Cluster expansion of a lattice gas on the centred square lattice: how to share the energy among clusters

The infinite centred square lattice consists of the integer points (x, y), of type A where x + y is even and B where it is odd, with metric R² = x² + y². Each site has an occupation n = 0 or 1, and H = Σ V nᵢnⱼ + Σ W nᵢnⱼnₖ − Σ μ nᵢ, counting each pair once, with couplings labelled by symmetry class. W acts on every image of the right triangle (0,0), (1,0), (0,1) (2 per site).

class | R² | example | pairs per site
1 | 1 | (0,0) to (1,0), A–B | 2
2 | 2 | (0,0) to (1,1), A–A | 1
2′ | 2 | (1,0) to (0,1), B–B | 1

Bound the ground-state energy per site, E₀, for (V₁, V₂, V₂′, W, μ) = (6, 1, 3, 1, 5), (10, 2, 1, −1, 9) and (3, 3, 2, 1, 6).

With spatial averages θ = ⟨n⟩, P = ⟨nᵢnⱼ⟩ and T = ⟨nᵢnⱼnₖ⟩, the energy per site is E = 2V₁P₁ + V₂P₂ + V₂′P₂′ + 2WT − (1/2)μθ_A − (1/2)μθ_B. If a cluster's energy ε averages to E over its symmetry images, then E₀ ≥ min ε. Equal shares divide each coefficient by the number of such terms in the cluster. Optimized shares, from a linear program, move weight between terms that are congruent under the lattice's symmetries. Consistent marginals also allow differences of congruent products that are not in H, which average to zero too. Every bound is checked exactly on all states. The clusters need not be nested, and a site's letter also stands for its value.

sites | cluster | terms in θ_A, θ_B, P₁, P₂, P₂′, T | states up to symmetry
4 | a (0,0), b (1,0), c (0,1), d (1,1) | 2, 2, 4, 1, 1, 2 | 9
9 | a (0,−1), b (1,−1), c (2,−1), d (0,0), e (1,0), f (2,0), g (0,1), k (1,1), l (2,1) | 4, 5, 12, 4, 4, 8 | 102
10 | a (−1,−1), b (0,−1), c (−1,0), d (0,0), e (1,0), f (0,1), g (1,1), k (2,1), l (1,2), m (2,2) | 4, 6, 12, 3, 7, 10 | 312
13 | a (1,−2), b (0,−1), c (1,−1), d (2,−1), e (−1,0), f (0,0), g (1,0), k (2,0), l (3,0), m (0,1), o (1,1), p (2,1), r (1,2) | 4, 9, 16, 4, 12, 16 | 1236

The 4-site cluster can be checked by hand. The table below lists its states up to symmetry, with their sums of the terms in θ_A, θ_B, P₁, P₂, P₂′, T, and their energies.
For (6, 1, 3, 1, 5), equal shares for (θ_A, θ_B, P₁, P₂, P₂′, T) are (−5/4, −5/4, 3, 1, 3, 1), which gives ε₁ ≥ −3/2.
For (10, 2, 1, −1, 9), equal shares are (−9/4, −9/4, 5, 2, 1, −1), which gives ε₂ ≥ −7/2.
For (3, 3, 2, 1, 6), equal shares are (−3/2, −3/2, 3/2, 3, 2, 1), which gives ε₃ ≥ −3/2.

abcd | sums of its terms | 4ε₁ | 4ε₂ | 2ε₃
0000 | 0, 0, 0, 0, 0, 0 | 0 | 0 | 0
0001 | 1, 0, 0, 0, 0, 0 | −5 | −9 | −3
0010 | 0, 1, 0, 0, 0, 0 | −5 | −9 | −3
0011 | 1, 1, 1, 0, 0, 0 | 2 | 2 | −3
0110 | 0, 2, 0, 0, 1, 0 | 2 | −14 | −2
0111 | 1, 2, 2, 0, 1, 1 | 25 | 13 | 3
1001 | 2, 0, 0, 1, 0, 0 | −6 | −10 | 0
1011 | 2, 1, 2, 1, 0, 0 | 13 | 21 | 3
1111 | 2, 2, 4, 1, 1, 2 | 52 | 48 | 14

For (6, 1, 3, 1, 5), take particles on type A and vacancies on type B. Its moments (θ_A, θ_B, P₁, P₂, P₂′, T) are (1, 0, 0, 1, 0, 0), so E₀ ≤ −3/2. The table gives a lowest state of each cluster under equal shares, and its lower bounds. Gaps, in brackets, are relative to the ordering energy (a uniformly random configuration’s energy minus this one’s), 7/4 + 3/2 = 13/4. Consistent marginals gain nothing over optimized shares on these clusters. An entry “same” repeats the bound to its left.

sites | lowest state | equal | optimized
4 | 1001 | −3/2 | same
9 | 101000101 | −2 (15%) | −3/2
10 | 1000010001 | −5/3 (5.1%) | −3/2
13 | 0010100010100 | −65/36 (9.4%) | −3/2

So E₀ = −3/2. On 9 sites equal shares pick 101000101, which, averaged over the cluster's symmetries, gives ⟨e⟩ = 0 but ⟨a⟩ = 1, although these are congruent.

For (10, 2, 1, −1, 9), take vacancies on type A and particles on type B. Its moments are (0, 1, 0, 0, 1, 0), so E₀ ≤ −7/2. Gaps, in brackets, are relative to the ordering energy, 1 + 7/2 = 9/2. Consistent marginals gain nothing over optimized shares on these clusters.

sites | lowest state | equal | optimized
4 | 0110 | −7/2 | same
9 | 101000101 | −18/5 (2.2%) | −7/2
10 | 1000110001 | −101/28 (2.4%) | −7/2
13 | 1101101011011 | −7/2 | same

So E₀ = −7/2.

For (3, 3, 2, 1, 6), take particles only at (0,0), with periods (2,0), (0,2) (4-site √2×√2 cell). Its moments are (1/2, 0, 0, 0, 0, 0), so E₀ ≤ −3/2. Gaps, in brackets, are relative to the ordering energy, 3/2. Consistent marginals gain nothing over optimized shares on these clusters.

sites | lowest state | equal | optimized
4 | 0001 | −3/2 | same
9 | 101000101 | −12/5 (60%) | −3/2
10 | 1000110001 | −31/14 (48%) | −3/2
13 | 0010100010100 | −13/6 (44%) | −3/2

So E₀ = −3/2.

The linear programs for the two largest clusters took 0.1 s on 10 sites and 0.5 s on 13 sites.